Casimir bounds for Ni₇Cr₄ as an 11-site fragment of the kagome lattice

Sites 1, 4, 8, 11 are Cr³⁺ (s = 3/2); sites 2, 3, 5, 6, 7, 9, 10 are Ni²⁺ (s = 1). H = Σ J Sᵢ·Sⱼ over 12 bonds (model values, cm⁻¹):
J = 20 on 2–3, 9–10
J = 12 on 1–2, 2–4, 8–10, 10–11
J = 8 on 3–4, 4–7, 5–8, 8–9
J = −8 on 5–6, 6–7
Bound E₀, the lowest of its 559,872 energies, by splitting H into solvable pieces.

Bounds are rounded outwards (lower ones down, upper ones up). Gaps, the slack and its shares come from the printed numbers.

If H is a sum of pieces, E₀ is at least the sum of their lowest eigenvalues. S(A) sums the spins on the sites A, so S(A)² = Σ s(s+1) + 2Σ Sᵢ·Sⱼ. Two such spins of sizes a and b, coupled to c (written a ⊗ b → c), have S(A)·S(B) = [c(c+1) − a(a+1) − b(b+1)]/2. Images are under (1 11)(2 10)(3 9)(4 8)(5 7).

Minimizing each bond, E₀ ≥ −4×12×1×(3/2 + 1) − 2×20×1×(1 + 1) − 4×8×1×(3/2 + 1) − 2×8×1×1 = −296. That would need S₂·S(1,3,4) = −2×2.5 − 2 = −7, below its minimum −5.

A star is a site with some of its neighbours. A linear program shares the couplings among stars:
  12 S₂·S(1,3,4) ≥ −12×1×(4 + 1) = −60; likewise S₁₀·S(8,9,11)
  8 S₃·S(2,4) ≥ −8×1×(5/2 + 1) = −28; likewise S₉·S(8,10)
  8 S₄·S₇ ≥ −8×1×(3/2 + 1) = −20; likewise S₅·S₈
  −8 S₅·S₆ ≥ −8×1×1 = −8; likewise S₆·S₇
Pairs in several pieces get their full J: 12 + 8 = 20 on 2–3 (and pairs equivalent by symmetry). So E₀ ≥ −2×60 − 2×28 − 2×20 − 2×8 = −232. No weights do better: ⟨Sᵢ·Sⱼ⟩ = −1.5 on 1–2, 2–4, 3–4, 8–9, 8–10, 10–11; −2 on 2–3, 9–10; −2.5 on 4–7, 5–8; 1 on 5–6, 6–7 obeys all such inequalities at this energy. But it makes S(2,3,4)² = 7.75 + 2×(−2 − 2×1.5) = −2.25, below its minimum 0.75.

Adding triangles:
  4 S₂·S(1,3,4) ≥ −4×1×(4 + 1) = −20; likewise S₁₀·S(8,9,11)
  8 S₂·S(1,3) ≥ −8×1×(5/2 + 1) = −28; likewise S₁₀·S(9,11)
  4 S(2,3,4)² ≥ 4×(1/2)×(3/2) = 3; likewise S(8,9,10)²
  8 S₄·S₇ ≥ −8×1×(3/2 + 1) = −20; likewise S₅·S₈
  −8 S₅·S₆ ≥ −8×1×1 = −8; likewise S₆·S₇
Pairs in several pieces get their full J: 8 + 4 = 12 on 1–2, 2–4; 2×8 + 4 = 20 on 2–3 (and pairs equivalent by symmetry). Subtract the squares' s(s+1) terms, 16×2 + 8×3.75 = 62. So E₀ ≥ −2×20 − 2×28 + 2×3 − 2×20 − 2×8 − 62 = −208.

S(A)², S(B)² and S(A)·S(B) commute, so mixed pieces are solvable too, bonded or not:
  −0.1 S₁·S(2,3,4) + 0.05 S(2,3,4)² is least at 3/2 ⊗ 3/2 → 3: −0.1×2.25 + 0.05×3.75 = −0.0375 [2 images]
  −2.05 S(1,2)·S(3,4) + 1.75 S(1,2)² + 0.2 S(3,4)² is least at 1/2 ⊗ 5/2 → 3: −2.05×1.25 + 1.75×0.75 + 0.2×8.75 = 0.5 [2 images]
  8.6 S₂·S(1,3,4) + 1.075 S(1,3,4)² is least at 1 ⊗ 4 → 3: 8.6×(−5) + 1.075×20 = −21.5 [2 images]
  5.35 S₄·S(2,3) + 6.675 S(2,3)² is least at 3/2 ⊗ 1 → 1/2: 5.35×(−2.5) + 6.675×2 = −0.025 [2 images]
  8 S₄·S₇ ≥ −8×1×(3/2 + 1) = −20; likewise S₅·S₈
  −8 S₅·S₆ ≥ −8×1×1 = −8; likewise S₆·S₇
Pairs in several pieces get their full J: 8.6 + 3.5 − 0.1 = 12 on 1–2; 2.15 − 0.1 − 2.05 = 0 on 1–3, 1–4; 13.35 + 8.6 + 0.1 − 2.05 = 20 on 2–3; 8.6 + 5.35 + 0.1 − 2.05 = 12 on 2–4; 5.35 + 2.15 + 0.4 + 0.1 = 8 on 3–4 (and pairs equivalent by symmetry). Subtract the squares' s(s+1) terms, 8.3×3.75 + 32.95×2 = 97.025. So E₀ ≥ −2×0.0375 + 2×0.5 − 2×21.5 − 2×0.025 − 2×20 − 2×8 − 97.025 = −195.15.

Any state's mean energy bounds E₀ from above. A collinear state with 2, 5, 6, 7, 10 down frustrates 3–4, 8–9 and gives −2×20 − 4×18 − 2×12 − 2×8 + 2×12 = −128. In a coupled state Sᵢ acts as gᵢS(A) (projection theorem), with g = 1 at first. Joining A to B adds the energy K times the product S(A)·S(B), where K = Σ J gᵢgⱼ over the bonds between them:
  Align S(1,4) to 3: g = 1/2.
  Align S(8,11) to 3: g = 1/2.
  S₅ with S(8,11), 1 ⊗ 3 → 2: product (6 − 2 − 12)/2 = −4, K = 8×(1/2) = 4, energy −16; g scales by (2 − 4)/6 = −1/3 and 4/3.
  S(1,4) with S₇, 3 ⊗ 1 → 2: product (6 − 12 − 2)/2 = −4, K = 8×(1/2) = 4, energy −16; g scales by (12 − 4)/6 = 4/3 and −1/3.
  S(5,8,11) with S₉, 2 ⊗ 1 → 3: product (12 − 6 − 2)/2 = 2, K = 8×(2/3) = 16/3, energy 32/3; g scales by (6 + 2)/12 = 2/3 and 1/3.
  S(1,4,7) with S₃, 2 ⊗ 1 → 3: product (12 − 6 − 2)/2 = 2, K = 8×(2/3) = 16/3, energy 32/3; g scales by (6 + 2)/12 = 2/3 and 1/3.
  S(5,8,9,11) with S₁₀, 3 ⊗ 1 → 2: product (6 − 12 − 2)/2 = −4, K = 2×12×(4/9) + 20×(1/3) = 52/3, energy −208/3; g scales by (12 − 4)/6 = 4/3 and −1/3.
  S(1,3,4,7) with S₂, 3 ⊗ 1 → 2: product (6 − 12 − 2)/2 = −4, K = 2×12×(4/9) + 20×(1/3) = 52/3, energy −208/3; g scales by (12 − 4)/6 = 4/3 and −1/3.
  S(1,2,3,4,7) with S(5,8,9,10,11), 2 ⊗ 2 → 4: product (20 − 6 − 6)/2 = 4, K = 0, energy 0; g scales by 1/2 and 1/2.
  S(1…5,7…11) with S₆, 4 ⊗ 1 → 3: product (12 − 20 − 2)/2 = −5, K = −2×8×(−4/27) = 64/27, energy −320/27.
So E₀ ≤ −2×16 + 2×32/3 − 2×208/3 − 320/27 = −4352/27, with S = 3.

method | certified E₀ | relative gap to −171.71
12 bonds | ≥ −296.00 | 72%
+ 21 stars | ≥ −232.00 | 35%
+ 2 triangles | ≥ −208.00 | 21%
12 pieces as above | ≥ −195.15 | 14%
best mixed pieces found on pairs, ≤ 6 connected sites, stars or bicliques (0.1 s) | ≥ −194.81 | 13%
SDP, ⟨O†O⟩ ≥ 0 for O linear in the spins (30 moments, <0.1 s) | ≥ −246.22 | 43%
SDP, O quadratic (820 moments, 0.7 s) | ≥ −176.04 | 2.5%
collinear | ≤ −128.00 | 25%
coupled | ≤ −161.18 | 6.1%
matrix-product state (80 multiplets kept, S = 3, 1 s) | ≤ −171.71 | 0

Uncertified ⟨Sᵢ·Sⱼ⟩, averaged over images, in the matrix-product state (coupled state in brackets): −1.87 (−1.78) on 1–2, −1.28 (−1.33) on 2–3, −0.99 (−1.78) on 2–4, −0.03 (1.33) on 3–4, −2.30 (−2.00) on 4–7, 0.90 (0.74) on 5–6. The last split's slack, −171.71 + 195.15 = 23.44, divides among its pieces by how far their means in that state (from unrounded correlations) exceed their minima:
piece | mean | minimum | share with images
5.35 S₄·S(2,3) + 6.675 S(2,3)² | 4.1 | −0.025 | 35%
−2.05 S(1,2)·S(3,4) + 1.75 S(1,2)² + 0.2 S(3,4)² | 4.26 | 0.5 | 32%
8 S₄·S₇ | −18.4 | −20 | 14%
8.6 S₂·S(1,3,4) + 1.075 S(1,3,4)² | −20.2 | −21.5 | 11%
−8 S₅·S₆ | −7.16 | −8 | 7%
−0.1 S₁·S(2,3,4) + 0.05 S(2,3,4)² | 0.10 | −0.0375 | 1%